The third gap of the optical superlattice 2.5 cos 2x − 3 cos 4x − 4 cos 6x

An atom on the infinite line has H = −d²/dx² + V with V = 2.5 cos 2x − 3 cos 4x − 4 cos 6x, of period π, in recoil units. Bound the gap between bands 3 and 4.

Bounds are rounded outwards (lower ones down, upper ones up). Percentages, and bounds on the gap for this V, come from the printed numbers.

V is even, so by Floquet theory gap n lies between the levels aₙ and bₙ that grow out of cos nx and sin nx. Here they are a₃ and b₃, of antiperiod π. Subdividing the period proves V ≥ v = −4.61, against −9.5 from the amplitudes alone.

a₃ is the second level among cos x, cos 3x, cos 5x, …, where
V cos x = 1.25 cos x − 0.25 cos 3x − 3.5 cos 5x − 2 cos 7x
V cos 3x = −0.25 cos x − 2 cos 3x + 1.25 cos 5x − 1.5 cos 7x − 2 cos 9x
V cos 5x = −3.5 cos x + 1.25 cos 3x + 1.25 cos 7x − 1.5 cos 9x − 2 cos 11x
Twice the mean of f(H − E)g, for f and g up to cos 5x, is the matrix

  [2.25 − E, −0.25, −3.5]
  [−0.25, 7 − E, 1.25]
  [−3.5, 1.25, 25 − E]

At E = 6.92 its pivots in Gaussian elimination (exact in sign) are −4.67, 0.0934 and −1.42. As two are negative, min–max gives a₃ < 6.92. On the omitted waves H − E ≥ q² + v − E, where q ≥ 7 is the wave number. So the Schur complement is at least the matrix minus Σ uuᵀ/(q² + v − E), with u each wave's column of couplings. For the lower bound take E = 6.79:

omitted | u | denominator
cos 7x | (−2, −1.5, 1.25) | 49 − 4.61 − 6.79 = 37.6
cos 9x | (0, −2, −1.5) | 81 − 4.61 − 6.79 = 69.6
cos 11x | (0, 0, −2) | 121 − 4.61 − 6.79 = 109.6

The entries that change are
(1, 1): −4.54 − 4/37.6 ≈ −4.64638
(1, 2): −0.25 − 3/37.6 ≈ −0.32979
(1, 3): −3.5 + 2.5/37.6 ≈ −3.43351
(2, 2): 0.21 − 2.25/37.6 − 4/69.6 ≈ 0.09269
(2, 3): 1.25 + 1.875/37.6 − 3/69.6 ≈ 1.25676
(3, 3): 18.21 − 1.5625/37.6 − 2.25/69.6 − 4/109.6 ≈ 18.09962

The pivots become −4.65, 0.116 and 1.24. As only one is negative, a₃ ≥ 6.79.

b₃ is the second level among sin x, sin 3x, sin 5x, …, where
V sin x = −1.25 sin x + 2.75 sin 3x + 0.5 sin 5x − 2 sin 7x
V sin 3x = 2.75 sin x + 2 sin 3x + 1.25 sin 5x − 1.5 sin 7x − 2 sin 9x
V sin 5x = 0.5 sin x + 1.25 sin 3x + 1.25 sin 7x − 1.5 sin 9x − 2 sin 11x
Up to sin 5x the matrix is

  [−0.25 − E, 2.75, 0.5]
  [2.75, 11 − E, 1.25]
  [0.5, 1.25, 25 − E]

At E = 11.51 its pivots are −11.8, 0.133 and −0.530. As two are negative, b₃ < 11.51. For the lower bound take E = 11.33:

omitted | u | denominator
sin 7x | (−2, −1.5, 1.25) | 49 − 4.61 − 11.33 = 33.06
sin 9x | (0, −2, −1.5) | 81 − 4.61 − 11.33 = 65.06
sin 11x | (0, 0, −2) | 121 − 4.61 − 11.33 = 105.06

The entries that change are
(1, 1): −11.58 − 4/33.06 ≈ −11.70099
(1, 2): 2.75 − 3/33.06 ≈ 2.65926
(1, 3): 0.5 + 2.5/33.06 ≈ 0.57562
(2, 2): −0.33 − 2.25/33.06 − 4/65.06 ≈ −0.45954
(2, 3): 1.25 + 1.875/33.06 − 3/65.06 ≈ 1.26060
(3, 3): 13.67 − 1.5625/33.06 − 2.25/65.06 − 4/105.06 ≈ 13.55008

The pivots become −11.7, 0.145 and 0.210. As only one is negative, b₃ ≥ 11.33.

So 4.41 ≤ b₃ − a₃ ≤ 4.72. With other numbers of waves in each sector:

waves | a₃ | b₃ | uncertainty/gap | time
2 | [6.76, 7.02] | [11.27, 11.64] | 14% | 3 ms
3 | [6.79, 6.92] | [11.33, 11.51] | 6.8% | 3 ms
4 | [6.806, 6.856] | [11.350, 11.397] | 2.1% | 2 ms
5 | [6.80936, 6.80959] | [11.35367, 11.35404] | 0.013% | 2 ms
6 | [6.809372, 6.809461] | [11.35368, 11.35384] | 0.0055% | 3 ms
7 | [6.809374, 6.809386] | [11.353691, 11.353702] | 0.00051% | 2 ms

The gap therefore lies in [4.544305, 4.544328].

Perturbatively, a₃ − b₃ is about twice the amplitude for scattering from wave number −3 to 3. Keeping only forward steps:
−3 → −1 → 1 → 3: 1.25×1.25×1.25/(8×8) ≈ 0.0305
−3 → −1 → 3: 1.25×(−1.5)/8 ≈ −0.234
−3 → 1 → 3: (−1.5)×1.25/8 ≈ −0.234
−3 → 3: −2
Twice their sum is about −4.88, which is 1.07 times the true value.

Changing one amplitude:

amplitude of cos 6x | a₃ − b₃
4 | [2.89, 2.90]
0 | [−0.815, −0.814]
−2 | [−2.68, −2.67]
−4 | [−4.55, −4.54]
−8 | [−8.30, −8.29]
−12 | [−12.1, −12.0]

The change of sign proves that gap 3 closes for some amplitude between 0 and 4.